Band bottom of a hexagonal array of quantum dots with plane group p31m

A particle in the infinite continuum has H = −∇²/(4π²) + V. The cell is spanned by two unit vectors 120° apart. With centres in fractional coordinates, V = −0.5 in discs of radius 0.26 centred at (0, 0.35), (0.35, 0) and (0.65, 0.65); and V = 0 elsewhere. Bound its least energy E₀.

Bounds are rounded outwards (lower ones down, upper ones up), and each term in a sum's upper bound is rounded up. Percentage widths come from the printed numbers.

The discs fill f = 3×π×0.26²/(√3/2) ≈ 0.735677 of the cell. So ⟨V⟩ ≈ −0.3678385, its variance is σ² ≈ 0.04861, and −0.5 ≤ E₀ ≤ −0.36783. Wave vectors are listed in the reciprocal basis, so exp(2πi G·r) is periodic for integers G = (h, j), and |G|² = (4/3)[h² + hj + j²]. The ground state is periodic, and every wave but the constant has kinetic energy t = |G|² ≥ 4/3. Temple's bound is ⟨V⟩ − σ²/(4/3 − 0.5 − ⟨V⟩) ≥ −0.4084. Capping all those t at 4/3 lowers H to 4/3 + V minus 4/3 times the projector on the constant. So E is a lower bound if 4/3 + V − E is positive, with harmonic mean at least 4/3. At E = −0.39824 that mean is 1/(0.735677/(4/3 − 0.10176) + 0.264323/(4/3 + 0.39824)) ≈ 1.333340.

The Fourier coefficients are V(G) = V f F S, where F = 2J₁(x)/x at x = 2π|G| × radius, and S is the mean of exp(−2πi G·r) over the centres. Let w sum |V(G)|² over a set of equivalent G, so that by Parseval the w total σ². Off the constant, H ≥ t − 0.5, so by the Schur complement any E below 5/6 with Σ w/(t − 0.5 − E) ≤ ⟨V⟩ − E is a lower bound. Try E = −0.37471, with F and w calculated from unrounded values:

G | count | t | x | F | S | w | w/(t − 0.12529) ≤
(1, 0) | 6 | 4/3 | 1.89 | 0.616 | −0.059 | 0.001057 | 0.000875
(1, 1) | 6 | 4 | 3.27 | 0.143 | −0.495 − 0.856i | 0.016306 | 0.004209
(2, 0) | 6 | 16/3 | 3.77 | 0.013 | 0.127 | 2.12×10⁻⁶ | 0.000001
(2, 1) | 12 | 28/3 | 4.99 | −0.131 | 0.018 + 0.150i | 0.000638 | 0.000070
(3, 0) | 6 | 12 | 5.66 | −0.116 | 0.967 | 0.01025 | 0.000864
(2, 2) | 6 | 16 | 6.53 | −0.044 | −0.476 + 0.830i | 0.00144 | 0.000091
(3, 1) | 12 | 52/3 | 6.80 | −0.019 | −0.149 − 0.177i | 3.14×10⁻⁵ | 0.000002
(4, 0) | 6 | 64/3 | 7.55 | 0.039 | −0.206 | 5.18×10⁻⁵ | 0.000003

The remaining 0.018834, or 39% of σ², has t ≥ 76/3 and adds at most 0.000748. The total, 0.006863, is under ⟨V⟩ − E ≥ 0.006871, so E₀ ≥ −0.37471, which beats −0.39824.

In real space, cut out a disc of radius 0.281 around each dot, with a free (Neumann) wall, which can only lower the energy. These don't overlap, and H ≥ 0 between them. At E = −0.42971 the radial solution J₀(qr) has q ≈ 1.6658, no node, and u′/u ≈ −0.369 at r = 0.26. The outer solution, with decay rate 4.119 and no slope at the wall, has the lower value −0.370 there. Joined, they make a positive u with Hu ≥ Eu, so E₀ ≥ −0.42971, which is no better than −0.37471.

Now keep all waves below t = Λ, and write [g] for a function's matrix in them. Schur's bound subtracts ([V²] − [V]²)/(Λ − 0.5 − E) from [V]. Capping the kinetic energy at Λ replaces [V] by [1/(Λ + V − E)]⁻¹ − Λ + E, since a positive g is at least [1/g]⁻¹. Either way, E is a lower bound if t plus that matrix has no eigenvalue below E.

waves | Λ | Ritz (upper) | Schur | capped | width/(⟨V⟩ − E₀) | time
1 | 4/3 | −0.367 | −0.408 | −0.399 | 531% | 4 ms
7 | 4 | −0.368 | −0.381 | −0.380 | 199% | 4 ms
19 | 28/3 | −0.3726 | −0.3759 | −0.3758 | 53% | 3 ms
73 | 28 | −0.37357 | −0.37420 | −0.37420 | 10% | 12 ms
199 | 76 | −0.37382 | −0.37395 | −0.37395 | 2.2% | 0.1 s
595 | 676/3 | −0.373867 | −0.373888 | −0.373888 | 0.35% | 1.9 s

So −0.373888 ≤ E₀ ≤ −0.373867. The table's percentages take ⟨V⟩ − E₀ as 0.0060285. From 73 waves on, the width falls about as Λ^−1.6. The Ritz state has kinetic energy 0.0058, and 76% of its weight in the discs, which fill 74%.

Second-order perturbation theory has Σw/t ≈ 0.000793 + 0.004077 + 4×10⁻⁷ + 0.000068 + 0.000854 + 0.000090 + 0.000002 + 0.000002, plus at most 0.000744. Its energy, in [−0.37447, −0.37372], isn't placed on either side of E₀ by these bounds.

At other strengths:

V scaled by | ⟨V⟩ | capped, one wave | E₀ from 199 waves
−1 | 0.36784 | 0.32520 | [0.36134, 0.36148]
0.25 | −0.09196 | −0.09414 | [−0.092351, −0.092342]
1 | −0.36784 | −0.39824 | [−0.37395, −0.37382]
4 | −1.47135 | −1.77310 | [−1.5604, −1.5587]